Bounds on the spin states of a dimer of edge-sharing t₂g ions with five electrons

The cluster has six orbitals and five electrons, with model parameters in eV:
- ions A and B: orbitals xz, yz and xy at ε = 0, with xz and yz raised by 0.5; U = 1.5, J = 0.3
Each atom has Σ εᵢnᵢ + U Σ nᵢ↑nᵢ↓, plus Kanamori's (U − 5J/2)nᵢnⱼ − 2J Sᵢ·Sⱼ + J(c†ᵢ↑c†ᵢ↓cⱼ↓cⱼ↑ + h.c.) for each pair of its orbitals. The hopping −t Σσ (c†ᵢσ cⱼσ + h.c.) has t = 0.6 for A(xy)–B(xy); t = −0.2 for A(xz)–B(yz) and A(yz)–B(xz).

E(S) is this finite model's lowest energy with total spin S, measured from 3.9 eV, the rounded minimum without hopping. Which spin is lowest, and how much of the Hilbert space does a proof need?

Bounds are rounded outwards (lower ones down, upper ones up, after a tiny safety margin that can shift even round values). Unless stated otherwise, differences and percentages come from the printed numbers.

Write n(s) for an atom with n electrons and spin s. The atomic multiplets used below are
- A and B: 1(1/2) at 0 and 0.5; 2(1) at 1.1 and 1.6; 2(0) at 1.374, 1.7 and 2.2; 3(3/2) at 2.8; 3(1/2) at 3.417, 3.7, 4.3 and 4.583; 4(1) at 6.1 and 6.6; 4(0) at 6.7

Sort the states of spin S into classes by the multiplet on each atom, merging classes that differ by a symmetry of the bond pattern. If a state's parts have lengths xₖ, then ⟨H⟩ ≥ Σ fₖxₖ² − 2Σ τₖₗxₖxₗ, where fₖ is class k's atomic energy and τₖₗ, for l < k, is the norm of the hopping between two classes. So this comparison matrix's lowest eigenvalue bounds E(S) from below. H also conserves the parity of the electron count in each of {A(xz), B(yz)}, {A(yz), B(xz)} and {A(xy), B(xy)}, so each parity sector can have its own matrix, and E(S) is at least the least of their bounds. Numerically a lowest state lies in (odd, even, even) for S = 1/2 and 5/2 and (even, odd, even) for S = 3/2. There the matrix has 20 classes for S = 1/2, eight classes for S = 3/2 and one class for S = 5/2, of which the table lists the main ones. Hopping within a class lowers f by the amount shown.

class | A B | f | τ to earlier rows, S = 1/2 | τ to earlier rows, S = 3/2 | τ to earlier rows, S = 5/2 | x² at the bound, S = 1/2 | true weight
1 | 3(3/2) 2(1) | 0 | 0.0667 within | 0.133 within | 0.200 within | 0.473 | 0.663
2 | 3(3/2) 2(0) | 0.6 | no such state | – | no such state | – | –
3 | 3(1/2) 2(0) | 0.891 | 0.191 within | no such state | no such state | 0.005 | 0.004
4 | 3(1/2) 2(1) | 0.9 | 0.249 to 1, 0.100 within | 0.197 to 1, 0.224 to 2, 0.200 within | no such state | 0.158 | 0.067
5 | 3(1/2) 2(1) | 1.117 | 0.668 to 1, 0.0639 to 3, 0.236 to 4, 0.00713 within | 0.528 to 1, 0.409 to 2, 0.472 to 4, 0.0143 within | no such state | 0.141 | 0.146
6 | 3(1/2) 2(0) | 1.5 | 0.231 to 4, 0.409 to 5, 0.219 within | no such state | no such state | 0.062 | 0.024
7 | 3(1/2) 2(1) | 1.5 | 0.163 to 1, 0.202 to 3, 0.0764 to 4, 0.132 to 6, 0.0500 within | 0.129 to 1, 0.100 to 2, 0.153 to 4, 0.100 within | no such state | 0.016 | 0.011
8 | 3(1/2) 2(0) | 1.717 | 0.0522 to 3, 0.708 to 4, 0.0175 to 5, 0.409 to 6, 0.0143 within | no such state | no such state | 0.038 | 0.011
9 | 3(1/2) 2(0) | 2.057 | 0.0120 to 3, 0.231 to 5, 0.0559 to 7, 0.188 to 8, 0.000757 within | no such state | no such state | 0.007 | 0.004
10 | 3(1/2) 2(0) | 2.1 | 0.117 to 3, 0.194 to 4, 0.112 to 6, 0.0866 to 7, 0.0323 to 9, 0.0500 within | no such state | no such state | 0.004 | 0.001
11 | 3(1/2) 2(1) | 2.283 | 0.185 to 1, 0.00402 to 3, 0.0654 to 4, 0.0257 to 5, 0.113 to 6, 0.0630 to 8, 0.0145 to 9, 0.0929 within | 0.146 to 1, 0.113 to 2, 0.131 to 4, 0.0515 to 5, 0.186 within | no such state | 0.007 | 0.004
12 | 4(1) 1(1/2) | 6.1 + 0.5 − 3.9 = 2.7 | 0.693 to 1, 0.0476 to 3, 0.245 to 4, 0.0964 to 5, 0.424 to 6, 0.236 to 8, 0.0132 to 9, 0.0267 to 11 | 0.548 to 1, 0.424 to 2, 0.490 to 4, 0.193 to 5, 0.0534 to 11 | no such state | 0.049 | 0.047
13 | 4(1) 1(1/2) | 6.6 − 3.9 = 2.7 | 0.231 to 1, 0.188 to 3, 0.108 to 4, 0.187 to 6, 0.0707 to 7, 0.679 to 9, 0.122 to 10 | 0.183 to 1, 0.141 to 2, 0.216 to 4, 0.141 to 7 | no such state | 0.010 | 0.008
14 | 4(0) 1(1/2) | 3.3 | 0.0389 to 3, 0.735 to 4, 0.236 to 5, 0.424 to 6, 0.193 to 8, 0.0108 to 9, 0.0654 to 11 | no such state | no such state | 0.017 | 0.005
the rest | … | … | … | … | … | 0.013 | 0.005

With their entries unrounded, the whole matrices' lowest eigenvalues are at least −0.884, −0.741 and −0.201. Next, keep all states below a cut in f. Alone they give an upper bound. Keeping their coupling to the rest, whose own block is replaced by floors from its comparison matrix, gives a lower bound. For S = 1/2 the cuts keep 30, 158 and 204 of 210 states. The last row is a verified diagonalization, and the others took 0.7 s in all.

method | E(1/2) | E(3/2) | E(5/2)
classes by charge alone | ≥ −0.873 | ≥ −0.699 | ≥ −0.201
classes by multiplet | ≥ −0.884 | ≥ −0.741 | ≥ −0.201
classes by multiplet and parity | ≥ −0.884 | ≥ −0.741 | ≥ −0.201
cut at 1 eV | [−0.884, −0.125] | [−0.620, −0.168] | [−0.201, −0.199]
cut at 3 eV | [−0.704, −0.671] | [−0.613, −0.612] | [−0.201, −0.199]
cut at 6 eV | [−0.703, −0.699] | [−0.613, −0.612] | [−0.201, −0.199]
all states | [−0.7029, −0.7028] | [−0.6129, −0.6128] | [−0.2001, −0.1999]

For S = 1/2 the multiplet bound in the sector shown misses the last row's upper end by 0.1812 eV, or 26% of |E(1/2)|, which measures the gain from hopping. Making the true state's couplings between classes all negative accounts for 8% of the unrounded slack; that part is interference around loops of classes. Finer classes needn't help: for S = 1/2 and 3/2, splitting the charge classes by multiplet lowers the bound. The ground state is a doublet, and the quartet is 89.9 to 90.1 meV higher. Given its upper bound, the rows down to classes by charge alone already exclude the other spins shown. Successive intervals from S = 1/2 are in the ratio 1 : 4.59, where a Heisenberg coupling gives 1 : 5/3 and pure double exchange gives equal ones.

With every hopping scaled, the bound by multiplet and parity and a numerical eigenvector give these brackets.

factor | E(1/2) | E(3/2) | E(5/2) | width/|E(1/2)|
0.25 | [−0.0626, −0.0605] | [−0.0643, −0.0616] | [−0.05001, −0.04999] | 3.5%
0.5 | [−0.227, −0.206] | [−0.208, −0.184] | [−0.10001, −0.09999] | 10%
1.5 | [−1.806, −1.373] | [−1.428, −1.187] | [−0.40001, −0.39999] | 32%
2 | [−2.820, −2.131] | [−2.165, −1.820] | [−0.70001, −0.69999] | 32%